Band minimum with Rashba spin–orbit coupling, in a hexagonal lattice with plane group p3

A spin-½ particle in the infinite plane has H = p² + 0.8 p₁σy − 0.8 p₂σx + V, where p₁ and p₂ are the components of −i∇ along ∇x and across it (on the side of ∇y), and

V = −0.4 C₁ + 0.3 C₂ − 0.3 C₃
C₁ = cos(2x − y) + cos(x − 2y) + cos(x + y)
C₂ = sin(2x − y) − sin(x − 2y) − sin(x + y)
C₃ = sin 2x − sin 2y − sin(2x − 2y)

The coordinates are the phases bᵢ·r of the cell's reciprocal basis, so ∇² = ∂x² + ∂x∂y + ∂y², with energies in units of ħ²b₁²/2m. Reciprocal vectors G = (h, j) have integer entries, and |G|² = h² + hj + j². Bound its least energy E₁ over all Bloch vectors.

Bounds are rounded outwards (lower ones down, upper ones up), and squared distances are rounded up. Percentages come from the printed numbers.

Term by term V ≥ −(0.4×3 + 0.3×3 + 0.3×3) = −3, and subdividing the cell proves V ≥ v = −1.98. First bound E₀, the least energy of p² + V, whose eigenfunction is positive and so fully symmetric.

function | t = p² | mean square
f₁ = 1 | 0 | 1
f₂ = sin x − sin y − sin(x − y) | 1 | 3/2
f₃ = cos(2x − y) + cos(x − 2y) + cos(x + y) | 3 | 3/2
f₄ = sin(2x − y) − sin(x − 2y) − sin(x + y) | 3 | 3/2
f₅ = sin 2x − sin 2y − sin(2x − 2y) | 4 | 3/2
f₆ = sin(3x − y) − sin(2x − 3y) − sin(x + 2y) | 7 | 3/2
f₇ = sin(3x − 2y) − sin(2x + y) − sin(x − 3y) | 7 | 3/2
f₈ = cos 3x + cos 3y + cos(3x − 3y) | 9 | 3/2
f₉ = cos(4x − 2y) + cos(2x − 4y) + cos(2x + 2y) | 12 | 3/2
f₁₀ = sin(4x − 2y) − sin(2x − 4y) − sin(2x + 2y) | 12 | 3/2
f₁₁ = sin(4x − y) − sin(3x − 4y) − sin(x + 3y) | 13 | 3/2
f₁₂ = sin(4x − 3y) − sin(3x + y) − sin(x − 4y) | 13 | 3/2

C₁f₁ = f₃
C₂f₁ = f₄
C₃f₁ = f₅
Vf₁ = −0.4 f₃ + 0.3 f₄ − 0.3 f₅
C₁f₃ = (3/2) f₁ + f₃ + f₈ + (1/2) f₉
C₂f₃ = −f₄ + (1/2) f₁₀
C₃f₃ = −f₂ − (1/2) f₆ + (1/2) f₇ + (1/2) f₁₁ − (1/2) f₁₂
Vf₃ = −0.6 f₁ + 0.3 f₂ − 0.4 f₃ − 0.3 f₄ + 0.15 f₆ − 0.15 f₇ − 0.4 f₈ − 0.2 f₉ + 0.15 f₁₀ − 0.15 f₁₁ + 0.15 f₁₂

Orthogonal to f₁ and f₃, p² + V ≥ t + v ≥ 1 − 1.98 = −0.98. So E = −1.008 is a lower bound if the Schur complement of p² + V − E on f₁ and f₃ is nonnegative. Each other function lowers that by at most the product of its couplings over t + v − E, which leaves [[a, b], [b, c]], with
a = 1.008 − 0.135/2.028 − 0.135/3.028 ≥ 0.8968
c = 5.412 − 0.135/0.028 − 0.135/2.028 − 0.0675/6.028 − 0.24/8.028 − 0.09375/11.028 − 0.0675/12.028 ≥ 0.4687
|b| = |−0.6 + 0.135/2.028| ≤ 0.5335
As a > 0 and ac ≥ b², E₀ ≥ −1.008. From above, f₁ + u f₃ has energy (−1.2 u + 3.9 u²)/(1 + 1.5 u²), and u = 0.15 gives E₀ ≤ −0.089. More functions give −0.1637 ≤ E₀ ≤ −0.1636.

Without V the least energy is min [p² − 0.8 |p|] = −0.16, so E₁ ≥ −2.140. Multiplying the minimizing spinor plane wave by that eigenfunction gives E₁ ≤ E₀ − 0.16 ≤ −0.323. Completing squares, H = (p₁ + 0.4σy)² + (p₂ − 0.4σx)² − 0.32 + V. A gauge field, even a matrix one, can't bring the kinetic energy below that of the spinor's modulus, so this diamagnetic inequality gives E₁ ≥ E₀ − 0.32 ≥ −0.484. Or give a share s of p² to the spin terms and the rest to V, and add the two parts' least energies. These rows include the best of s = 0.1, 0.2, …, 0.9:

s | spin part ≥ | lattice part ≥ | E₁ ≥
0.2 | −0.800 | −0.216 | −1.016
0.4 | −0.400 | −0.325 | −0.725
0.6 | −0.267 | −0.548 | −0.815

V's symmetries, with the spin turned to match, and time reversal leave 1/6 of the zone, a triangle with corners Γ = (0, 0), K′ = (2/3, −1/3) and K = (1/3, 1/3). Keep 218 spinor waves, and use H ≥ p² − 0.8 |p| − 1.98 on the rest, with |p| ≥ |G| − max |k|, in a Schur complement at energy 0.4, to get a lower matrix. Cut the domain into cells, and let μ be the lower matrix's least eigenvalue at k, which is at most the lowest band there. For any point c, μ − |k − c|² is concave in k, so its least value at the corners bounds the whole cell. With rounded entries, eight triangles give E₁ ≥ −0.372:

corners | μ there | c | squared distance to c | least difference
Γ, (1/3, −1/6), (1/6, 1/6) | −0.264, −0.344, −0.344 | (0.25, 0) | 0.063, 0.021, 0.021 | −0.365
(1/6, 1/6), (1/3, −1/6), (1/3, 1/12) | −0.344, −0.344, −0.354 | (0.29, 0) | 0.023, 0.023, 0.013 | −0.367
(1/6, 1/6), (1/3, 1/12), K | −0.344, −0.354, −0.351 | (0.29, 0.22) | 0.025, 0.015, 0.020 | −0.371
(1/3, −1/6), (1/2, −1/4), (1/2, 0) | −0.344, −0.356, −0.348 | (0.46, −0.12) | 0.025, 0.014, 0.021 | −0.370
(1/3, −1/6), (1/2, 0), (1/3, 1/12) | −0.344, −0.348, −0.354 | (0.39, −0.05) | 0.024, 0.021, 0.014 | −0.369
(1/3, 1/12), (1/2, 0), K | −0.354, −0.348, −0.351 | (0.39, 0.17) | 0.016, 0.023, 0.021 | −0.372
(1/2, −1/4), (7/12, −1/6), (1/2, 0) | −0.356, −0.352, −0.348 | (0.5, −0.14) | 0.013, 0.006, 0.020 | −0.369
(1/2, −1/4), K′, (7/12, −1/6) | −0.356, −0.351, −0.352 | (0.56, −0.25) | 0.004, 0.010, 0.010 | −0.362

Ritz's value at about (0.490, −0.245), found by the bisection below, gives E₁ ≤ −0.355360. The slack is the distance to the best upper bound, as a share of E₀ − E₁ ≈ 0.192. Now bisect the worst cell repeatedly, each half keeping its parent's bound if that is better. Here the corner values and distances aren't rounded.

method | E₁ ≥ | slack | time
diamagnetic | −0.484 | 67% | –
sharing, s = 0.4 | −0.725 | 193% | –
one triangle | −0.440 | 44% | 53 ms
eight triangles | −0.371 | 8.1% | 0.5 s
30 triangles | −0.3589 | 1.8% | 1.9 s
120 triangles | −0.355428 | 0.035% | 9.1 s

So −0.355428 ≤ E₁ ≤ −0.355360. At Γ the band is at least −0.264, so the minimum isn't there. The spin terms gain between 1.19 and 1.20 times what they do without V. At other couplings:

spin–orbit terms times | E₀ − E₁ | without V | a near-best k
0.5 | [0.046, 0.047] | 0.040 | (0.15, 0.08)
1 | [0.191, 0.192] | 0.160 | (0.49, −0.24)
1.5 | [0.456, 0.457] | 0.360 | (0.46, −0.23)